Ground-state bootstrap of four planar rotors with cosine coupling

The angles φⱼ have period 2π, and nⱼ = −i ∂/∂φⱼ has no cut-off. H = n₁² + n₂² + n₃² + n₄² + V, with
  V = cos(φ₁ − φ₄) + cos(φ₂ + φ₃) + 4 cos(φ₂ + φ₄) − cos(φ₃ + φ₄).
Bound the ground energy E₀ on both sides.

Bounds are rounded outwards (lower ones down, upper ones up). Gaps and growth factors come from the printed numbers.

The ground state is invariant under (φ₁, φ₂, φ₃, φ₄) → (−φ₁, −φ₂, −φ₃, −φ₄) and (φ₁, φ₂, φ₃, φ₄) → (φ₁ + π, φ₂ + π, φ₃ + π, φ₄ + π). For an angle θ, write i[H, θ] = 2κm with [θ, m] = i, and V′ = i[m, V]. The stationarity of m sin tθ is the recursion 2κt⟨m cos tθ m⟩ = ⟨V′ sin tθ⟩ − ½κt³⟨cos tθ⟩. For instance, at t = 1:
  θ = φ₁ − φ₄: κ = 2, m = 0.5n₁ − 0.5n₄, V′ = −sin(φ₁ − φ₄) + 2 sin(φ₂ + φ₄) − 0.5 sin(φ₃ + φ₄)
    ⟨m cos θ m⟩ = (−2 − 4⟨cos(φ₁ + φ₂)⟩ + ⟨cos(φ₁ + φ₃)⟩ − 4⟨cos(φ₁ − φ₄)⟩ + 2⟨cos(2φ₁ − 2φ₄)⟩ − ⟨cos(φ₁ − φ₃ − 2φ₄)⟩ + 4⟨cos(φ₁ − φ₂ − 2φ₄)⟩)/16
  θ = φ₂ + φ₃: κ = 2, m = 0.5n₂ + 0.5n₃, V′ = −sin(φ₂ + φ₃) − 2 sin(φ₂ + φ₄) + 0.5 sin(φ₃ + φ₄)
    ⟨m cos θ m⟩ = (−2 − 4⟨cos(φ₂ + φ₃)⟩ + ⟨cos(φ₂ − φ₄)⟩ − 4⟨cos(φ₃ − φ₄)⟩ + 2⟨cos(2φ₂ + 2φ₃)⟩ + 4⟨cos(2φ₂ + φ₃ + φ₄)⟩ − ⟨cos(φ₂ + 2φ₃ + φ₄)⟩)/16
  θ = φ₂ + φ₄: κ = 2, m = 0.5n₂ + 0.5n₄, V′ = 0.5 sin(φ₁ − φ₄) − 0.5 sin(φ₂ + φ₃) − 4 sin(φ₂ + φ₄) + 0.5 sin(φ₃ + φ₄)
    ⟨m cos θ m⟩ = (−8 − ⟨cos(φ₁ + φ₂)⟩ − 4⟨cos(φ₂ + φ₄)⟩ + ⟨cos(φ₂ − φ₃)⟩ − ⟨cos(φ₃ − φ₄)⟩ + ⟨cos(φ₁ − φ₂ − 2φ₄)⟩ + ⟨cos(2φ₂ + φ₃ + φ₄)⟩ + 8⟨cos(2φ₂ + 2φ₄)⟩ − ⟨cos(φ₂ + φ₃ + 2φ₄)⟩)/16

For a real periodic F, H is the local energy ε = (H exp F)/exp F plus a positive form in the operators ∂ⱼ − ∂ⱼF. Take
  F = −0.26 cos(φ₁ − φ₄) − 0.23 cos(φ₂ + φ₃) − 0.77 cos(φ₂ + φ₄) + 0.21 cos(φ₃ + φ₄)
  ∂₁F = 0.26 sin(φ₁ − φ₄)
  ∂₂F = 0.23 sin(φ₂ + φ₃) + 0.77 sin(φ₂ + φ₄)
  ∂₃F = 0.23 sin(φ₂ + φ₃) − 0.21 sin(φ₃ + φ₄)
  ∂₄F = −0.26 sin(φ₁ − φ₄) + 0.77 sin(φ₂ + φ₄) − 0.21 sin(φ₃ + φ₄)
  ε = −0.7575 − 0.2002 cos(φ₁ + φ₂) + 0.0546 cos(φ₁ + φ₃) + 0.48 cos(φ₁ − φ₄) + 0.54 cos(φ₂ + φ₃) + 2.46 cos(φ₂ + φ₄) + 0.0483 cos(φ₂ − φ₄) + 0.1617 cos(φ₂ − φ₃) − 0.58 cos(φ₃ + φ₄) − 0.1771 cos(φ₃ − φ₄) + 0.0676 cos(2φ₁ − 2φ₄) − 0.0546 cos(φ₁ − φ₃ − 2φ₄) + 0.2002 cos(φ₁ − φ₂ − 2φ₄) + 0.0529 cos(2φ₂ + 2φ₃) + 0.1771 cos(2φ₂ + φ₃ + φ₄) + 0.5929 cos(2φ₂ + 2φ₄) − 0.0483 cos(φ₂ + 2φ₃ + φ₄) − 0.1617 cos(φ₂ + φ₃ + 2φ₄) + 0.0441 cos(2φ₃ + 2φ₄)
A sum of squares proves ε ≥ −4.3, so E₀ ≥ −4.3.

At level L, an operator O combines products of up to L of V's exponentials, and of up to L − 1 with one nⱼ. Every state has ⟨O†O⟩ ≥ 0, and the ground state is stationary and has ⟨O†[H, O]⟩ ≥ 0 too. The least and greatest ⟨H⟩ that they allow bound E₀, by exactly checked semidefinite duals. The gap is from the lower bound to the best trial energy, relative to the energy gained from V, −E₀ ≈ 2.95.

L | operators | lower, from ⟨O†O⟩ alone | lower | upper | gap | seconds
1 | 13 | −3.53 | −3.33 | none | 0.13 | 0.1
2 | 77 | −3.017 | −2.976 | −0.50 | 0.0092 | 38

Trial states give E₀ ≤ −2.51 (a product state) and E₀ ≤ −2.949 (all |nⱼ| ≤ 6). With constraints left out at level 2:

restriction | lower | distance from the best trial energy grows by
no exponential multiplies an nⱼ | −3.06 | ×4.1
only multiples of one term's angle | −2.989 | ×1.5
no new operator uses φ₂ + φ₄ | −3.13 | ×6.7

The constraints bound other means too. The last two columns are uncertified.

mean of | certified at level 2, with ⟨H⟩ ≤ the trial energy | an optimum of ⟨O†O⟩ ≥ 0 at level 1 | product state
cos(φ₁ − φ₄) | [−0.57, −0.41] | −0.57 | −0.47
cos(φ₂ + φ₃) | [−0.57, −0.41] | −0.57 | −0.59
cos(φ₂ + φ₄) | [−0.762, −0.736] | −0.76 | −0.69
cos(φ₃ + φ₄) | [0.42, 0.57] | 0.57 | 0.60

Second-order perturbation theory gives −4.75, which is provably too low. The harmonic approximation min V + ½Σω, with min V ≈ −7 and ω ≈ 0.99, 1.82, 2, 4.44, gives −2.375, which is provably too high.